Classical Heisenberg spins on the star lattice, with J₁, J₂, J₃, J₅ and J₆

The infinite star lattice has sites (0,−5), (−5,0), (5,0), (3,1), (1,3), (0,5), repeated with periods (4,4) and (−4,8), with metric R² = x² + xy + y². Each site has a classical unit vector S in three dimensions, and H = Σ J Sᵢ·Sⱼ, counting each pair once, with couplings labelled by symmetry class.

class | R² | example | pairs per site
1 | 3 | (5,0) to (3,1) | 1
2 | 4 | (3,1) to (1,3) | 1/2
3 | 13 | (5,0) to (1,3) | 2
5 | 27 | (7,0) to (1,3) | 1
6 | 28 | (5,0) to (−1,4) | 1

Bound the ground-state energy per site, E₀, for (J₁, J₂, J₃, J₅, J₆) = (−12, 9, 1, 1, −1), (4, 2, 1, −1, 1), (20, 5, 7, −3, −4) and (−3, 2, 1, 1, −1).

Decimal bounds are rounded outwards (lower ones down, upper ones up). Gaps come from the printed bounds.

The Luttinger–Tisza method relaxes |S| = 1 on every site to ⟨|S|²⟩ = 1 on average. The energy is then a quadratic form in Fourier modes, so E₀ ≥ min λ(k), where λ is the lowest eigenvalue of Λ = ½ Σ J e^(ik·r), summed over the separations r from one sublattice to another. Here k·r = ux + vy, and the sublattices are those of (1,3), (3,1), (0,5), (0,−5), (5,0) and (−5,0). The nonzero upper entries are
Λ₁₂ = (1/2)J₂ e^(i(2u−2v)) + (1/2)J₆(e^(i(−2u+6v)) + e^(i(−6u+2v)))
Λ₁₃ = (1/2)J₁ e^(i(−u+2v)) + (1/2)J₅ e^(i(3u−6v))
Λ₁₄ = (1/2)J₃(e^(i(3u−4v)) + e^(i(−u+4v)))
Λ₁₅ = (1/2)J₃(e^(i(4u−3v)) + e^(i(−4u+v)))
Λ₁₆ = (1/2)J₁ e^(i(−2u+v)) + (1/2)J₅ e^(i(6u−3v))
Λ₂₃ = (1/2)J₃(e^(i(u−4v)) + e^(i(−3u+4v)))
Λ₂₄ = (1/2)J₁ e^(i(u−2v)) + (1/2)J₅ e^(i(−3u+6v))
Λ₂₅ = (1/2)J₁ e^(i(2u−v)) + (1/2)J₅ e^(i(−6u+3v))
Λ₂₆ = (1/2)J₃(e^(i(4u−v)) + e^(i(−4u+3v)))
Λ₃₄ = (1/2)J₂ e^(2iv) + (1/2)J₆(e^(i(4u−6v)) + e^(i(−4u−2v)))
Λ₃₅ = (1/2)J₃(e^(i(u+3v)) + e^(i(−3u−v)))
Λ₃₆ = (1/2)J₁ e^(i(−u−v)) + (1/2)J₅ e^(i(3u+3v))
Λ₄₅ = (1/2)J₁ e^(i(u+v)) + (1/2)J₅ e^(i(−3u−3v))
Λ₄₆ = (1/2)J₃(e^(i(3u+v)) + e^(i(−u−3v)))
Λ₅₆ = (1/2)J₂ e^(2iu) + (1/2)J₆(e^(i(−2u−4v)) + e^(i(−6u+4v)))

Symmetric points of the zone, with some exact eigenvalues, are:
k₁ = (0°, 0°): (2J₁ − J₂ − 4J₃ + 2J₅ − 2J₆)/2, (2J₃ − J₁ − J₂ − J₅ − 2J₆)/2 (×2), (J₂ + 2J₆ − J₁ − 2J₃ − J₅)/2 (×2), (2J₁ + J₂ + 4J₃ + 2J₅ + 2J₆)/2
k₂ = (30°, 0°): (J₂ − J₁ − 2J₃ − J₅ − J₆)/2, (2J₃ + J₆ − J₁ − J₂ − J₅)/2, and four more
k₃ = (30°, 15°): (J₂ − J₁ − 2J₃ − J₅)/2, (2J₃ − J₁ − J₂ − J₅)/2, and four more

For (−12, 9, 1, 1, −1), in terms of each class's mean C = ⟨Sᵢ·Sⱼ⟩, the energy per site is E = −12C₁ + (9/2)C₂ + 2C₃ + C₅ − C₆ ≥ −41/2. A squared sum of the spins a, b, c, … of a cluster is never negative, and averaging it over the cluster's symmetry images constrains these means. Brackets give the classes of its pairs. Elaborate squares can do better than simple ones, but are listed only where they match the best bound from λ.
On the triangle a (7,0), b (3,1), c (1,3) [bc in class 2; ab in 3; ac in 5], ⟨|a + 2b + c|²⟩ = 6 + 4C₂ + 4C₃ + 2C₅, so L₁ = 3 + 2C₂ + 2C₃ + C₅ ≥ 0.
On the triangle a (5,0), b (3,1), c (−1,4) [ab in 1; bc in 3; ac in 6], ⟨|3b + c − 2a|²⟩ = 14 − 12C₁ + 6C₃ − 4C₆, so L₂ = 7 − 6C₁ + 3C₃ − 2C₆ ≥ 0.
On (5,0), (3,1), (1,3) [ab in 1; bc in 2; ac in 3], ⟨|3b + c − 2a|²⟩ = 14 − 12C₁ + 6C₂ − 4C₃, so L₃ = 7 − 6C₁ + 3C₂ − 2C₃ ≥ 0. So E + 33/2 = L₁ + (1/2)L₂ + (3/4)L₃ + (9/2)(1 − C₁) + (1/4)(1 + C₂) ≥ 0.
In floating point, λ = −33/2, −13.9443, −15.1016 at the symmetric points. The least found is −33/2, at k₁.
Collinear spins at azimuth k·r + φ on the site at r (one φ for each sublattice), with k = (0°, 0°), φ = (0°, 180°, 0°, 180°, 180°, 0°), all at polar angle 90° (as whenever none is given), have C = (1, −1, −1, 1, −1) and E = −33/2. So E₀ = −33/2. Relative to the size of the upper bound, the gaps were 24% (bonds) and 0 (squares). The lower bound used only ⟨|S|²⟩ = 1, so it holds for every mode. The uniform mode has eigenvalue −11/2, so at magnetization M, E ≥ −33/2 + 11M², and a field h ≥ 22, which adds −hM, saturates the spins.

For (4, 2, 1, −1, 1), E = 4C₁ + C₂ + 2C₃ − C₅ + C₆ ≥ −9.
On (4,−1), (5,0), (3,1) [all pairs in class 1], ⟨|a + b + c|²⟩ = 3 + 6C₁, so L₄ = 1 + 2C₁ ≥ 0.
On the parallelogram a (5,0), b (3,1), c (1,3), d (−1,4) [ab, cd in 1; bc in 2; ac, bd in 3; ad in 6], ⟨|a + b + c + d|²⟩ = 4 + 4C₁ + 2C₂ + 4C₃ + 2C₆, so L₅ = 2 + 2C₁ + C₂ + 2C₃ + C₆ ≥ 0. So E + 4 = L₄ + L₅ + (1 − C₅) ≥ 0.
Here λ = −5/2, −3.1310, −3.7944 at the symmetric points. The least found is −3.7944, at k₃. A grid of N steps along each reciprocal period misses at most B(2π/N)²/8, where B sums bounds on Λ's second derivatives in those phases. With B = 271/72, the grids N = 8, 64, 8192 (refined only where needed, in interval arithmetic) each have the least λ = −3.79436, and so prove E₀ ≥ −4.09, −3.7989, −3.7944, in 0.2 s.
Collinear spins with k = (45°, 0°), φ = (0°, 90°, −135°, −135°, 0°, 90°) have C = (−1/3, −1/3, −1/3, 1, −1/3) and E = −11/3. Noncoplanar spins, optimized in the 24-site cell with periods (8,8), (−8,16) (directions not listed), have C = (−0.4377, −0.0706, −0.2676, 0.9730, −0.4647) and E ≤ −3.7943. So −3.7944 ≤ E₀ ≤ −3.7943. The gaps were 137% (bonds), 5.4% (squares) and 0.0026% (Luttinger–Tisza, all from the grid and rounding).

For (20, 5, 7, −3, −4), E = 20C₁ + (5/2)C₂ + 14C₃ − 3C₅ − 4C₆ ≥ −87/2.
On a (4,−1), b (5,0), c (3,1), d (1,3) [ab, ac, bc in 1; cd in 2; ad, bd in 3], ⟨|a + b + c + d|²⟩ = 4 + 6C₁ + 2C₂ + 4C₃, so L₆ = 2 + 3C₁ + C₂ + 2C₃ ≥ 0.
On the sites of L₁, L₇ = ⟨|a + b − c|²⟩ = 3 − 2C₂ + 2C₃ − 2C₅ ≥ 0. So E + 85/4 = (7/4)L₄ + (11/2)L₆ + (3/2)L₇ + 4(1 − C₆) ≥ 0.
Here λ = −17, −14.7648, −14.6108 at the symmetric points. The least found is −18.5487, at k = (13.5°, 0°). With B = 1237/72, the grids N = 8, 64, 8192 have the least λ = −18.5162, −18.5483, −18.5487, and so prove E₀ ≥ −19.9, −18.569, −18.5488, in 0.4 s. The eigenvector there would need |S|² = (1.40, 1.40, 0.20, 0.20, 1.40, 1.40) on the sublattices.
Coplanar spins with k = (0°, 0°), φ = (0°, 0°, −120°, −120°, 120°, 120°) have C = (−1/2, 1, −1/2, −1/2, 1) and E = −17. Noncoplanar spins with k = (14.1°, 14.1°), φ = (0°, 180°, 68.8°, 111.2°, −111.2°, −68.8°) and polar angles (155.3°, 155.3°, 64.5°, 64.5°, 64.5°, 64.5°) have C = (−0.431146, 0.520884, −0.477295, 0.189479, 0.830903) and E ≤ −17.8948. So −18.5488 ≤ E₀ ≤ −17.8948. The gaps were 143% (bonds), 19% (squares) and 3.7% (Luttinger–Tisza).

For (−3, 2, 1, 1, −1), E = −3C₁ + C₂ + 2C₃ + C₅ − C₆ ≥ −8.
On the sites of L₅, ⟨|b + d − a − c|²⟩ = 4 − 4C₁ − 2C₂ + 4C₃ − 2C₆, so L₈ = 2 − 2C₁ − C₂ + 2C₃ − C₆ ≥ 0.
On a (4,−3), b (5,0), c (7,0), d (3,1), e (1,3) [bd in 1; bc, de in 2; ab, ad, be, cd in 3; ac, ae, ce in 5], L₉ = ⟨|a + b + c + d + e|²⟩ = 5 + 2C₁ + 4C₂ + 8C₃ + 6C₅ ≥ 0.
On the sites of L₆, L₁₀ = ⟨|2c + d − a − b|²⟩ = 7 − 6C₁ + 4C₂ − 4C₃ ≥ 0.
On the sites of L₂, L₁₁ = ⟨|b + c − a|²⟩ = 3 − 2C₁ + 2C₃ − 2C₆ ≥ 0. So E + 137/30 = (11/15)L₈ + (1/6)L₉ + (4/15)L₁₀ + (2/15)L₁₁ ≥ 0.
Here λ = −4, −4.1056, −4.2749 at the symmetric points. The least found is −4.3197, at k = (20.1°, 0°). With B = 131/36, the grids N = 8, 64, 8192 have the least λ = −4.3097, −4.3195, −4.31967, and so prove E₀ ≥ −4.60, −4.3239, −4.3197, in 0.7 s. The eigenvector there would need |S|² = (0.92, 0.92, 1.16, 1.16, 0.92, 0.92) on the sublattices.
Coplanar spins with k = (0°, −19.3°), φ = (0°, −167.1°, 12.9°, 180°, −173.6°, 6.4°) have C = (0.95033, −0.74834, −0.54313, 0.08017, −0.29979) and E ≤ −4.3056. So −4.3197 ≤ E₀ ≤ −4.3056. The gaps were 86% (bonds), 6.1% (squares) and 0.33% (Luttinger–Tisza).